Lower bounds from spin-reflection positivity for an acyclic C₁₁H₁₃ radical in the Hubbard model

The molecule is C₁₁H₁₃, with the SMILES [CH2]C(=C)C(=C)C(=C)C=CC=C. Its 11 carbons, numbered in that order, have one π orbital each, and the 10 bonds are 1–2–3, 4–5, 6–7, 8–9–10–11, 2–4, 4–6 and 6–8. The Hamiltonian is H = −t Σ hᵢⱼ + U Σ nᵢ↑nᵢ↓, where hᵢⱼ = Σσ (c†ᵢσ cⱼσ + h.c.) hops along a bond. Here t = 1 and U = 2, so energies are in units of t.

E(M) is the lowest energy of this finite lattice model with 11 π electrons and Sᶻ = M, that is, with total spin at least M. We certify these energies and the spin gap.

Bounds are rounded outwards (lower ones down, upper ones up), unless marked ≈. Differences and percentages come from the printed numbers, and errors marked < are rounded up.

Atoms 1, 3, 4, 7, 8 and 10 form one sublattice, against five in the other, and we start from half the difference, M = 1/2. Exchange particles and holes for the down spins, with a sign on one sublattice. A state becomes a 462×462 matrix W, indexed by the occupations a of six up electrons and b of six down holes. H acts as L(W) = TW + WT + D∘W, where T is the spinless hopping, ∘ multiplies entries, and D(a, b) = 12 − 2a·b. The cross term is minus a Gram matrix.

Replacing a Hermitian W by |W| can't raise that term and changes no other, so some lowest state has W₀ ⪰ 0 (Lieb). If W ≻ 0 and L(W) ⪰ eW, then E(1/2) tr(W₀W) = tr(W₀L(W)) ≥ e tr(W₀W). This matrix form of Barta's bound needs only 462×462 factorizations for 213,444 amplitudes. The Hückel levels are ±2.180, ±1.696, ±1.302, ±0.713, ±0.412 and 0. W = 1 has L(W) = 2T, so the lowest six give e ≈ 2×(−6.303) = −12.606. The best determinant found gives −7.57728 and a converged Lanczos vector −8.32175. Errors below are measured from the latter, as shares of the correlation energy between the two, 0.74447.

The matrix exp(−βT) is a projected spin-density-wave state, and multiplying its entries by exp(−gD), a Gutzwiller factor, keeps it positive. With tr W² = 1 and δ = 10⁻⁷ added to the diagonal, the largest e and the Rayleigh quotient bracket E(1/2) (a dash is below −100):

β | g = 0 | g = 0.05 | g = 0.1 | g = 0.2 | g = 0.3
0.3 | [−10.1, −5.0] | [−10.3, −4.7] | [−10.4, −4.4] | [−10.7, −3.7] | [−11.0, −3.2]
0.5 | [−9.19, −6.6] | [−9.4, −6.4] | [−9.6, −6.1] | [−9.9, −5.5] | [−10.3, −4.8]
0.7 | [−19, −7.35] | [−9.05, −7.2] | [−9.03, −7.1] | [−9.4, −6.6] | [−9.8, −5.9]
1.5 | [–, −7.66] | [−41, −7.88] | [−17.6, −8.02] | [−8.64, −8.01] | [−8.97, −7.67]
3 | [–, −7.45] | [−59, −7.77] | [−29, −8.01] | [−15.8, −8.19] | [−13.6, −8.02]
10 | [–, −7.35] | [–, −7.70] | [−80, −7.95] | [−50, −8.17] | [−41, −8.04]

The best lower bound here, at β = 1.5 and g = 0.2, errs by 43%, and the best upper bound, at β = 3 and g = 0.2, by 18%. The latter state's own lower bound is worse than that of W = 1. Lanczos vectors grown from W = 1 needn't be positive, so δ is tuned for their lower bounds.

steps | least eigenvalue of W | δ | E(1/2) ≥ | error | E(1/2) ≤ | error
4 | −0.03 | 0.1 | −10.04 | 231% | −6.773 | 208%
8 | −0.01 | 0.1 | −8.97 | 87% | −8.063 | 35%
12 | −0.02 | 0.3 | −10.50 | 293% | −8.265 | 7.6%
16 | −0.005 | 0.03 | −10.62 | 309% | −8.3146 | 0.96%
24 | −6×10⁻⁵ | 0.001 | −9.80 | 199% | −8.32173 | 0.0027%
32 | −10⁻⁶ | 3×10⁻⁵ | −8.365 | 5.8% | −8.32175 | <0.002%

After 88 Lanczos steps, W's eigenvalues begin 0.880, 0.265, 0.203, 0.166 and 0.159, and 10 of the 462 are below 10⁻⁷. With δ = 10⁻⁹ it proves −8.32176 ≤ E(1/2) ≤ −8.32175, in 3.2 s. Other sectors go the same way.

M | size of W | free electrons | E(M) ≥ | E(M) ≤ | E(M) − E(M − 1)
1/2 | 462 | −12.606 | −8.3218 | −8.3217 | –
3/2 | 330 | −11.782 | −7.7810 | −7.7809 | [0.5407, 0.5409]
5/2 | 165 | −10.356 | −6.9346 | −6.9345 | [0.8463, 0.8465]
7/2 | 55 | −7.752 | −5.1462 | −5.1461 | [1.7883, 1.7885]
9/2 | 11 | −4.360 | −2.9284 | −2.9283 | [2.2177, 2.2179]
11/2 | 1 | 0.000 | 0.0000 | 0.0000 | [2.9283, 2.9284]

So the ground state is a doublet, and the lowest state of higher spin is 0.5407 to 0.5409 above it, against 0.824 for free electrons.